The spin of six strongly repelling electrons on a seven-site cluster with 14 bonds

The seven sites have one orbital each, and the 14 bonds are 1–2–…–7, 1–6, 1–7, 2–4, 2–6, 2–7, 3–7, 4–6 and 5–7. The Hamiltonian is H = −t Σ hᵢⱼ + U Σ nᵢ↑nᵢ↓, where hᵢⱼ = Σσ (c†ᵢσ cⱼσ + h.c.) hops along a bond. Here t = −1, so energies are in units of |t|.

This finite Hubbard model holds six electrons, and E(S) is its lowest energy with total spin S. Which spin does the ground state have at large U, and from which U on can that be proved?

Each U that suffices for the proof is rounded up, as are bounds marked ≤, and any U up to which a trial state wins is rounded down. Ratios and percentages come from the printed numbers.

The one-electron levels are −2.240609, −1.618034, −1.451177, −0.201354, 0.618034, 0.734583 and 4.158557. The fully polarized state fills the lowest six, for an energy of −4.1586 at any U. There is one hole, and the product of the matrix elements −t is positive around every loop, so Nagaoka's theorem puts that state among the lowest at U = ∞. Let T be the hopping, P project on states with no doubly occupied site, and Q = 1 − P. At U = ∞ only PTP is left.

S | multiplets in P | in Q | lowest of T | lowest of PTP
0 | 35 | 455 | −10.6196 | −3.4398
1 | 63 | 525 | −9.3698 | −3.6630
2 | 35 | 105 | −7.1337 | −3.9344
3 | 7 | 0 | −4.1586 | −4.1586

The septet wins at U = ∞, and since that state feels no repulsion, its energy E* ≈ −4.1586 is an upper bound at every U. For another spin, let γ be the height of PTP above E*, and κ the depth of T below E*, so that Q(H − E*)Q ≥ U − κ. With B = QTP, the Schur complement shows that this spin lies above E* once U > κ + ‖B(PTP − E*)⁻¹B†‖, and more crudely once U > κ + ‖B‖²/γ. For S = 2 the crude value is about 2.9751 + 17.93/0.2242. Keeping all of QHQ gives the exact U at which the spin passes E*. Each value is rounded up and verified (0.3 s in all), and covers every larger U.

S | κ | γ | ‖B‖² | U that suffices: crude | with the resolvent | with all of QHQ
0 | 6.4610 | 0.7188 | 27.49 | 44.8 | 26.5 | 19.2
1 | 5.2112 | 0.4956 | 25.03 | 55.8 | 26.2 | 19.8
2 | 2.9751 | 0.2242 | 17.93 | 83.0 | 26.9 | 22.7

So the ground state is a septet for every U ≥ 22.7. The crude test asks for 3.7 times that, and the resolvent for 1.19 times. Trial states show where full polarization fails. Moving the top electron to the lowest orbital with its spin reversed gains 2.9752, and costs U times the double occupancy Σ⟨nᵢ↑⟩⟨nᵢ↓⟩ = 0.519×0.008 + 2×0.790×0.034 + 2×0.813×0.164 + 0.531×0.277 + 0.745×0.319 ≈ 0.709. A Gutzwiller factor g on the doubly occupied amplitudes trades one for the other.

g | ⟨T⟩ − E* ≤ | double occupancy ≤ | beats E* for U <
1 | −2.9751 | 0.70926 | 4.19
0.7 | −2.7957 | 0.54449 | 5.13
0.5 | −2.2954 | 0.37883 | 6.05
0.3 | −1.2164 | 0.18003 | 6.75
0.2 | −0.4228 | 0.08891 | 4.75
0.1 | 0.4860 | 0.02382 | never

The best state with one reversed spin beats E* up to U = 22.6. The threshold for full polarization therefore lies between 22.6 and 22.7. The table's best Gutzwiller state gets to 30% of the latter. Uncertified values of E(S) − E*, for the spins that depend on U, are:

U | S = 0 | S = 1 | S = 2
1 | −5.209 | −4.119 | −2.321
2 | −4.150 | −3.204 | −1.790
5 | −2.044 | −1.501 | −0.846
10 | −0.695 | −0.525 | −0.280
20 | 0.033 | 0.008 | −0.030
50 | 0.452 | 0.312 | 0.122
100 | 0.587 | 0.404 | 0.173

Other electron numbers N < 7 go the same way.

N | E* | other S | κ | γ | ‖B‖² | U with the resolvent | with all of QHQ
2 | −3.8586 (S = 1) | 0 | 0.6226 | 0.4009 | 17.19 | 10.1 | 5.57
3 | −5.3098 (S = 3/2) | 1/2 | 0.7895 | 0.5332 | 19.29 | 9.47 | 5.13
4 | −5.8072 (S = 1) | 0 | 1.9101 | 0.3551 | 24.01 | 19.8 | 15
4 | the same | 2 | −0.2960 | 0.2960 | 0.00 | 0 | 0
5 | −5.4304 (S = 1/2) | 3/2 | 2.3214 | 0.1295 | 20.00 | 46.8 | 42.3
5 | the same | 5/2 | −0.5373 | 0.5373 | 0.00 | 0 | 0